The transverse-field Ising model on a 10-site fragment of the simple cubic lattice, at Γ = 4

With Pauli matrices on 10 sites, H = C − Γ Σ Xᵢ and C = Σ J ZᵢZⱼ over 14 bonds:
J = 1 on 1–2, 1–3, 1–6, 2–4, 3–4, 3–7, 4–5, 4–8, 5–10, 6–7, 7–8, 7–9, 8–10, 9–10
Bound the lowest energy E₀.

Bounds are rounded outwards (lower ones down, upper ones up), and the values g(b) are rounded down before they are summed. Errors come from the printed bounds.

C is least, −14, in 2 configurations, such as {2,3,5,6,8,9} down. So −14 − 10×4 = −54 ≤ E₀ ≤ −40, the energy with every X = 1. Give each site half of its bonds' energy, of size at most ½Σ|J|. Xᵢ anticommutes with that, so E₀ ≥ −4×√(4² + 1²) − 4×√(4² + 1.5²) − 2×√(4² + 2²) ≥ −42.525.

No off-diagonal element is positive, so E₀ ≥ min Hψ/ψ over configurations, for any ψ > 0 (Barta). Take ψ = r^(C/2) with r = 0.885. If flipping site i raises C by 2bᵢ, then Hψ/ψ = Σ g(bᵢ) with g(b) = −b/2 − 4×0.885ᵇ, which is at least −4.454 at b = 4, −4.273 at 3, −4.133 at 2, −4.04 at 1, −4 at 0, −4.02 at −1, −4.108 at −2, −4.271 at −3, −4.521 at −4. The worst configuration at each value of C:
C | configurations | down spins of the worst | Hψ/ψ
−14 | 2 | {2,3,5,6,8,9} | 2g(4) + 4g(3) + 4g(2) ≥ −42.532
−10 | 8 | {2,3,5,6,8} | g(4) + 3g(3) + 4g(2) + g(1) + g(−2) ≥ −41.953
−8 | 20 | {1,4,7} | 2g(4) + 2g(3) + 2g(2) + g(1) + 2g(0) + g(−3) ≥ −42.031
−6 | 60 | {2…6,8,9} | g(4) + 2g(3) + 2g(2) + 2g(1) + 2g(0) + g(−4) ≥ −41.867
−4 | 112 | {2,3,5,6} | 2g(3) + 4g(2) + g(0) + g(−1) + g(−2) + g(−3) ≥ −41.477
−2 | 186 | {4,7} | 2g(4) + 2g(1) + 4g(0) + 2g(−3) ≥ −41.53
0 | 248 | {1,4} | g(4) + g(3) + g(2) + g(1) + 2g(0) + g(−1) + g(−2) + g(−3) + g(−4) ≥ −41.82
2 | 186 | {2…9} | 2g(3) + 4g(0) + 2g(−1) + 2g(−4) ≥ −41.628
4 | 112 | {1,5} | g(3) + g(2) + 2g(0) + 2g(−1) + 2g(−2) + g(−3) + g(−4) ≥ −41.454
6 | 60 | {4} | g(4) + 2g(0) + 2g(−1) + 2g(−2) + 2g(−3) + g(−4) ≥ −41.773
8 | 20 | {1} | g(3) + 2g(0) + g(−1) + 2g(−2) + 2g(−3) + 2g(−4) ≥ −42.093
10 | 8 | {2} | g(2) + g(−1) + 4g(−2) + 3g(−3) + g(−4) ≥ −41.919
14 | 2 | {} | 4g(−2) + 4g(−3) + 2g(−4) ≥ −42.558
So Barta's bound is E₀ ≥ −42.558.

The eigenvector certifies −40.91337 ≤ E₀ ≤ −40.91336. It has mean X ≈ 0.97, and weight ≈ 0.013 on the 2 minima of C. Optimized Barta and Rayleigh bounds, with sizes counted after symmetry, and errors from that upper end relative to the 0.91336 that it gains below −40:
  log ψ ∝ C (1 parameter): −42.538 (178%) and −40.899 (1.6%)
  a weight per bond (4 parameters): −42.486 (172%) and −40.899 (1.6%)
  + ZᵢZⱼ at distance 2 (11 parameters): −41.131 (24%) and −40.91282 (0.059%)
  + all ZᵢZⱼ (16 parameters): −40.981 (7.4%) and −40.91332 (<0.01%)
  + any function of each bᵢ (20 parameters): −40.935 (2.4%) and −40.91335 (<0.01%)
Minimizing ⟨H⟩ subject only to ⟨O†O⟩ ≥ 0 needs no enumeration. It gives −40.932 (2.0%; 52 moments) with O spanned by 1 and single Paulis, −40.932 (2.0%; 99 moments) with bond ZZ too and −40.91365 (0.032%; 551 moments, 0.5 s) with all bond strings.

The two simple lower bounds at other fields, each retuned:
Γ | anticommutation ≥ | r | Barta ≥ | E₀ ≤
0.25 | −14.24 | 0.45 | −14.32 | −14.11
1 | −17.35 | 0.675 | −17.47 | −15.92
3 | −33.28 | 0.8521 | −33.31 | −31.26
10 | −101.05 | 0.9514 | −101.05 | −100.35